Quenched free energy of a disordered frustrated Ising chain

Ising spins ± sit on an infinite chain. A step adds a spin, with weight x if it equals the last one, times y if it differs from the one before that. Steps are independently of type A with y = 6 or B with y = 4, equally likely, and x = 2 throughout. Bound γ = lim ⟨ln Z⟩/N = −βf per step.

Bounds are rounded outwards (lower ones down, upper ones up), as are the least and greatest ratios below. Gaps come from the printed numbers.

The state is the last two spins, equal or not. From the old state (row) to the new (column), the transfer matrices are A = [2 6; 12 1] and B = [2 4; 8 1].

By Jensen, averaging Z itself bounds γ from above: (1/2)A + (1/2)B = [2 5; 10 1] has the characteristic polynomial λ² − 3λ − 48 and top eigenvalue (3 + √201)/2 ≈ 8.5887, so γ ≤ 2.1505. Multiplying each type's matrix by some c > 0 only adds ⟨ln c⟩ to γ, but can improve this annealed bound (Morita). Annealing shifts the types' frequencies to 0.582 and 0.418, and c = (5, 7) counters that. It gives [12 29; 58 6], with eigenvalue 9 + √1691 ≈ 50.1218, and subtracting (1/2) ln 5 + (1/2) ln 7 leaves γ ≤ 2.1368. Such weights on runs of 2, 3 and 4 steps give 2.1367783, 2.1367783 and 2.1367783. From below, ln Z is convex in the entries' logarithms, so each entry may be replaced by its geometric mean: [2 4.89898; 9.79796 1] has eigenvalue 8.4462, and γ ≥ 2.1337.

End the product of matrices with the column e = (3, 4), which doesn't change γ. A step M after the k steps W multiplies Z by a weighted mean of the ratios of WMe's components to We's, whatever came earlier. So the mean logarithms of the least and greatest ratio bound γ.
k = 0: Ae = (30, 40): 10; Be = (22, 28): 7 to 22/3. So (1/2) ln 10 + (1/2) ln 7 ≤ γ ≤ (1/2) ln 10 + (1/2) ln(22/3), or 2.124 ≤ γ ≤ 2.148.
k = 1: AAe = (300, 400): 10; ABe = (212, 292): 106/15 to 73/10; BAe = (220, 280): 10; BBe = (156, 204): 78/11 to 51/7. So (1/2) ln 10 + (1/4) ln(106/15) + (1/4) ln(78/11) ≤ γ ≤ (1/2) ln 10 + (1/4) ln(73/10) + (1/4) ln(51/7), or 2.129 ≤ γ ≤ 2.145.
k = 2: AAAe = (3000, 4000): 10; AABe = (2176, 2836): 709/100 to 544/75; ABAe = (2120, 2920): 10; ABBe = (1536, 2076): 519/73 to 384/53; BAAe = (2200, 2800): 10; BABe = (1592, 1988): 71/10 to 398/55; BBAe = (1560, 2040): 10; BBBe = (1128, 1452): 121/17 to 94/13. So 2.1316 ≤ γ ≤ 2.1413.
k = 3: AAAAe = (30000, 40000): 10; AAABe = (21368, 28948): 7.122 to 7.237; AABAe = (21760, 28360): 10; AABBe = (15528, 20508): 7.136 to 7.232; ABAAe = (21200, 29200): 10; ABABe = (15112, 21092): 7.128 to 7.224; ABBAe = (15360, 20760): 10; ABBBe = (10968, 14988): 457/64 to 7.220; BAAAe = (22000, 28000): 10; BAABe = (15696, 20244): 7.134 to 723/100; BABAe = (15920, 19880): 10; BABBe = (11376, 14364): 7.145 to 513/71; BBAAe = (15600, 20400): 10; BBABe = (11136, 14724): 464/65 to 7.218; BBBAe = (11280, 14520): 10; BBBBe = (8064, 10476): 336/47 to 873/121. The unrounded ratios give 2.1339 ≤ γ ≤ 2.1401.

Gaps are relative to the plain annealed bound's excess over the last row's midpoint, 0.0137.
k | sequences | γ ≥ | γ ≤ | gap | time
3 | 16 | 2.1339 | 2.1401 | 45% | <0.01 s
4 | 32 | 2.1346 | 2.1386 | 29% | <0.01 s
5 | 64 | 2.1356 | 2.1382 | 19% | <0.01 s
6 | 128 | 2.1359 | 2.1376 | 12% | <0.01 s
7 | 256 | 2.1362 | 2.1374 | 8.8% | <0.01 s
8 | 512 | 2.13642 | 2.13709 | 4.9% | <0.01 s
10 | 2,048 | 2.13663 | 2.13691 | 2.0% | 0.01 s
12 | 8,192 | 2.13671 | 2.13684 | 0.95% | 0.05 s
14 | 32,768 | 2.136753 | 2.136800 | 0.34% | 0.2 s
16 | 131,072 | 2.136768 | 2.136788 | 0.15% | 0.6 s
18 | 524,288 | 2.1367740 | 2.1367819 | 0.058% | 3 s

The periodic chain AB = [52 14; 32 49] grows at 2.1364 per step, below γ. Long pure stretches, with eigenvalues 10 and (3 + √129)/2, give 2.1369, above γ.